Is there a complete gap above band 2 of a tetragonal lattice with space group P4₂/mnm?

An atom in the infinite continuum has H = −∇² + V with

V = 2 (cos x cos z + cos y cos z) + 2.5 sin x sin y cos z.

The coordinates are the phases bᵢ·r of the cell's reciprocal basis, so ∇² = ∂x² + ∂y² + 1.5∂z², with energies in units of ħ²b₁²/2m. Reciprocal vectors G = (h, j, l) have integer entries, and |G|² = h² + j² + 1.5l². Bound Δ = min E₃(k) − max E₂(k), over the whole Brillouin zone of the primitive cell.

Bounds are rounded outwards (lower ones down, upper ones up), and squared distances are rounded up. Percentages and bounds on Δ come from the printed numbers, unless marked “before rounding” or “by slope”.

Term by term V ≥ −(2×2 + 2.5×1) = −6.5, and subdividing the cell proves V ≥ v = −4.11. Treated as separate oscillators (uncertified), the wells give no gap above band 2, to the digits shown.

well at (in units of π) | per primitive cell | V | curvatures κ | quanta √(2κ) | lowest level
(0.20, 0.20, 1) | 4 | −4.10 | 0.900, 4.10, 6.15 | 1.34, 2.86, 3.51 | −0.25

Symmetry and time reversal leave 1/16 of the zone, a polyhedron with corners Γ = (0, 0, 0), X = (1/2, 0, 0), Z = (0, 0, 1/2), M = (1/2, 1/2, 0), R = (1/2, 0, 1/2) and A = (1/2, 1/2, 1/2), where |k|² ≤ 7/8. Plane waves up to a cutoff give upper bounds. On the rest H(k) ≥ d(G) = (|G| − |k|max)² − 4.11. If every d exceeds 0, subtracting Σ V|G⟩⟨G|V/(d) over them (Schur) gives a lower matrix, whose levels below 0 are lower bounds at every k. Where a coarse search puts the edges, the two matrices give:

G² up to | waves | least d | E₂ at Γ | E₃ at M
4 | 31 | (√5 − 0.935)² − 4.11 ≈ −2.4 | ≤ −0.599, no lower bound | ≤ 0.089, no lower bound
7 | 73 | (√8 − 0.935)² − 4.11 ≈ −0.5 | ≤ −0.803, no lower bound | ≤ −0.167, no lower bound
11.5 | 153 | (√13 − 0.935)² − 4.11 ≈ 3.0 | [−0.856, −0.832] | [−0.231, −0.212]
18.5 | 291 | (√19 − 0.935)² − 4.11 ≈ 7.6 | [−0.83932, −0.83883] | [−0.21897, −0.21797]

With 291 waves, the symmetry points and corners show that Δ ≤ −0.217 + 0.84 = 0.623:

k | levels for V = 0 | lower bands, roughly | E₂ | E₃
Γ | 0, 1 (×4) | −1.06 | [−0.840, −0.838] | [−0.078, −0.076]
X | 1/4 (×2), 5/4 (×4) | −0.95 | [−0.947, −0.946] | [−0.110, −0.108]
Z | 3/8 (×2), 11/8 (×8) | −0.94 | [−0.943, −0.941] | [−0.053, −0.052]
M | 1/2 (×4) | −0.92 | [−0.923, −0.920] | [−0.219, −0.217]
R | 5/8 (×4) | −0.92 | [−0.926, −0.924] | [−0.123, −0.121]
A | 7/8 (×8) | −0.91 | [−0.910, −0.906] | [−0.162, −0.159]

In between, use that H(k) − |k|² is affine in k. Cut the domain into eight cells and freeze the two lowest states of each centre. Their top Ritz value is at least E₂ and convex in k, so the corners prove E₂ ≤ −0.674:

corners (worst 6 cells) | top Ritz value there
Γ, X, M, (1/4, 1/4, 1/4) | −0.674, −0.843, −0.763, −0.820
(1/4, 1/4, 1/4), X, M, A | −0.840, −0.779, −0.824, −0.695
Γ, Z, (1/4, 0, 1/4), (1/4, 1/4, 1/4) | −0.701, −0.797, −0.858, −0.834
Γ, X, (1/4, 0, 1/4), (1/4, 1/4, 1/4) | −0.723, −0.825, −0.851, −0.825
(1/4, 1/4, 1/4), X, R, A | −0.840, −0.747, −0.827, −0.728
(1/4, 1/4, 1/4), Z, R, A | −0.825, −0.791, −0.842, −0.746

For E₃, cut the domain afresh, and in each cell add to the lower matrix a large multiple of the projector on the centre's two lowest states. That has rank two, so the least eigenvalue μ is still at most E₃. For any point c, μ − |k − c|² is concave in k, so its least value at the corners bounds the whole cell. With rounded entries this gives E₃ ≥ −0.353:

corners (worst 6 cells) | μ there | c | squared distance to c | least difference
(1/4, 1/4, 1/4), X, R, A | −0.171, −0.142, −0.156, −0.234 | (0.5, 0.29, 0.29) | 0.067, 0.211, 0.151, 0.111 | −0.353
(1/4, 1/4, 1/4), Z, R, A | −0.144, −0.157, −0.188, −0.278 | (0.31, 0.31, 0.5) | 0.101, 0.193, 0.133, 0.073 | −0.351
Γ, X, R, (1/4, 1/4, 1/4) | −0.163, −0.148, −0.191, −0.170 | (0.26, 0, 0.26) | 0.169, 0.159, 0.144, 0.063 | −0.335
Γ, Z, R, (1/4, 1/4, 1/4) | −0.110, −0.085, −0.215, −0.148 | (0.29, 0, 0.29) | 0.211, 0.151, 0.111, 0.067 | −0.326
(1/4, 1/4, 0), X, M, (1/4, 1/4, 1/4) | −0.168, −0.173, −0.303, −0.149 | (0.5, 0.38, 0) | 0.080, 0.145, 0.015, 0.174 | −0.323
(1/4, 1/4, 1/4), (1/2, 1/4, 1/4), M, A | −0.165, −0.176, −0.243, −0.184 | (0.5, 0.5, 0.21) | 0.128, 0.065, 0.067, 0.127 | −0.311

Conversely, E₂ ≥ −0.83932 at Γ and E₃ ≤ −0.21797 at M, so Δ ≤ 0.62135. The slack is the distance to that, as a share of its size. Now bisect the worst cell repeatedly, each half keeping its parent's bound if that is better. Here the corner values and distances aren't rounded. For comparison, the last column uses only that √(E + 4.11) has slope at most 1 in k, with at least as many cells.

cells | max E₂ ≤ | min E₃ ≥ | Δ ≥ | slack | time | Δ ≥, by slope
3 + 3 | −0.537 | −0.465 | 0.072 | 88% | 0.2 s | −3.324
8 + 8 | −0.674 | −0.350 | 0.324 | 48% | 0.6 s | −2.462
40 + 40 | −0.814 | −0.229 | 0.585 | 5.9% | 3.4 s | −1.187
200 + 200 | −0.8387 | −0.2190 | 0.6197 | 0.27% | 17 s | −0.299

So 0.6197 ≤ Δ ≤ 0.62135, and the gap is complete. Before rounding, the cutoff's uncertainty in the two levels behind the upper bound makes up 95% of this interval. The cells that could still hold the edges are too spread out to locate them.

The same proof at other depths gives:

V scaled by | max E₂ | min E₃ | Δ
0.25 | [0.759, 0.761] | [0.463, 0.465] | [−0.298, −0.294]
0.5 | [0.296, 0.298] | [0.347, 0.348] | [0.049, 0.052]
0.75 | [−0.246, −0.245] | [0.126, 0.128] | [0.371, 0.374]
1 | [−0.83932, −0.8387] | [−0.2190, −0.21797] | [0.6197, 0.62135]

The gap opens between 0.25 and 0.5 times this depth.